Is there a gap in a qubit chain with the moves 010 ↔ 100 and 011 ↔ 101?

Each site of an infinite chain has the states |0⟩, |1⟩, and H = Σhᵢ, where hᵢ acts on 3 consecutive sites as P₁ + P₂ + P₃, with orthogonal projectors on
P₁: 2|010⟩ − |100⟩
P₂: |011⟩ + 2|101⟩
P₃: |110⟩
Bound Δ, the infimum of the positive spectrum over all finite defects and domain walls between zero-energy states.

All bounds are rounded outwards (lower ones down, upper ones up). The percentage width comes from the printed bounds, as does the percentage after “at least”, which is rounded down.

The moves conserve the count N(1). Up to period 3, the repeating patterns on which no term acts are 0 and 1.

Upper bounds. H maps a finite defect in such patterns only to other shapes and positions of it, and any positive level among these is at least Δ (z is the Bloch phase per step, tried at ±1). A search of hundreds of defects for low levels gave these examples:
- …111 0 111… only hops, in steps of 1. On it 5H = 10 + 2z + 2z⁻¹. At z = −1 this is 6/5.
- …000 1 000… only hops, in steps of 1. On it 5H = 5 − 2z − 2z⁻¹. At z = 1 this is 1/5.
- …000 111… reaches more than 1000 shapes. Keeping 3, 10, 40, 200, 1000 of them, always adding the narrowest neighbour (widths up to 3, 5, 7, 9, 11), and minimizing ⟨H²⟩/⟨H⟩, which ignores zero modes, gives Δ ≤ 0.208, 0.0918, 0.0901, 0.0900, 0.0900.

On 4 sites, h₁+h₂ splits the strings on which it acts into connected classes:
0010 0100 1000: [[4,−2,0], [−2,5,−2], [0,−2,1]]/5, eigenvalues 0, 3/5, 7/5
0011 0101 1001: [[1,2,0], [2,8,−2], [0,−2,1]]/5, eigenvalues 0, 1/5, 9/5
0110 1010 1100: [[6,2,0], [2,8,−2], [0,−2,6]]/5, eigenvalues 4/5, 6/5, 2
0111 1011 1101: [[1,2,0], [2,5,2], [0,2,9]]/5, characteristic polynomial (x − 1)(25x² − 50x + 1), eigenvalues (5 − 2√6)/5, 1, (5 + 2√6)/5
1110: 1

On 5 sites, h₁+h₂+h₃ has these lowest classes:
00010 00100 01000 10000: [[4,−2,0,0], [−2,5,−2,0], [0,−2,5,−2], [0,0,−2,1]]/5, characteristic polynomial x(x − 1)(25x² − 50x + 17), eigenvalues 0, (5 − 2√2)/5, 1, (5 + 2√2)/5
00011 00101 01001 10001: [[1,2,0,0], [2,8,−2,0], [0,−2,5,−2], [0,0,−2,1]]/5, characteristic polynomial x(x − 1)(5x² − 10x + 1), eigenvalues 0, (5 − 2√5)/5, 1, (5 + 2√5)/5
00110 01010 01100 10010 10100 11000: [[6,2,0,0,0,0], [2,12,−2,−2,0,0], [0,−2,7,0,2,0], [0,−2,0,5,−2,0], [0,0,2,−2,9,−2], [0,0,0,0,−2,6]]/5, eigenvalues 0.676, 0.913, 1.15, 1.28, …
00111 01011 01101 10011 10101 11001: [[1,2,0,0,0,0], [2,9,2,−2,0,0], [0,2,10,0,2,0], [0,−2,0,2,2,0], [0,0,2,2,12,−2], [0,0,0,0,−2,6]]/5, characteristic polynomial 3125x⁶ − 25000x⁵ + 74125x⁴ − 99750x³ + 59080x² − 11896x + 496, eigenvalues 0.0557, 0.274, 1.07, 1.53, …
01111 10111 11011 11101: [[1,2,0,0], [2,5,2,0], [0,2,10,2], [0,0,2,9]]/5, characteristic polynomial (x − 1)(25x³ − 100x² + 97x − 2), eigenvalues 0.0211, 1, 1.59, 2.39

Lower bounds. Let εₘ be the least nonzero level of m consecutive terms with open ends. Terms more than 2 apart commute, so their products are ≥ 0, and ‖h‖ ≤ 1. Squaring the block and adding its translates, as Knabe did, then gives Δ ≥ (mεₘ − 2²)/(m − 2), which no length below makes positive. More flexibly, a semidefinite program makes Σᵢⱼhᵢhⱼ/(m − |i − j|) − γΣhᵢ/m + Y⊗1 − 1⊗Y ≥ 0 on the block, where Y acts on the excited states of m − 1 terms, within each class of strings that they connect. Over all translates Y cancels and only distant products are missing, so H² ≥ γH and Δ ≥ γ.
m | largest matrix | εₘ ≥ | in the class of | unknowns in Y | γ | seconds
3 | 6 | 0.0210 | 01111 | 19 | fails (≈ −0.17) | 0.02
4 | 10 | 0.0211 | 011111 | 75 | 0.0487 | 0.07
5 | 20 | 0.0211 | 0111111 | 271 | 0.0783 | 0.1
6 | 35 | 0.0211 | 01111111 | 973 | 0.0853 | 0.4
7 | 70 | 0.0211 | 011111111 | 3543 | 0.0878 | 9.6
8 | 126 | 0.0211 | 0111111111 | – | not run | 0.04
9 | 252 | 0.0211 | 01111111111 | – | not run | 0.1

What mattered at m = 6. Each version of that inequality is limited by a worst block state (uncertified), whose products at distance 0, 1, … add up to about the best γ, in units of its energy. With Y = 0 it has 20, 20, 59, 1, ≈0, ≈0% of its energy on successive terms, whereas Y forces equal shares.
version | % of its energy in the leading parts of h | products by distance | γ
Y = 0 | P₂: 85, P₁: 10, P₃: 5 | 1.000, −0.580, −0.716, 0.060, 0.002, 0.0001 | none
no products beyond distance 2 | P₁: 49, P₂: 48, P₃: 3 | 1.0000, −0.9574, −0.0031 | 0.0394
full | P₂: 53, P₁: 44, P₃: 3 | 1.0000, −0.9767, 0.0318, 0.0272, 0.0027, 0.0004 | 0.0853

So 0.0878 ≤ Δ ≤ 0.0900, a width of 2.4% of the upper bound. The level ε₉ ≤ 0.0212, with 44, 54, 2, <1, ≈0, ≈0, ≈0, ≈0, ≈0% of its energy on successive terms, lies at least 75% below Δ: the ends put it inside the bulk gap.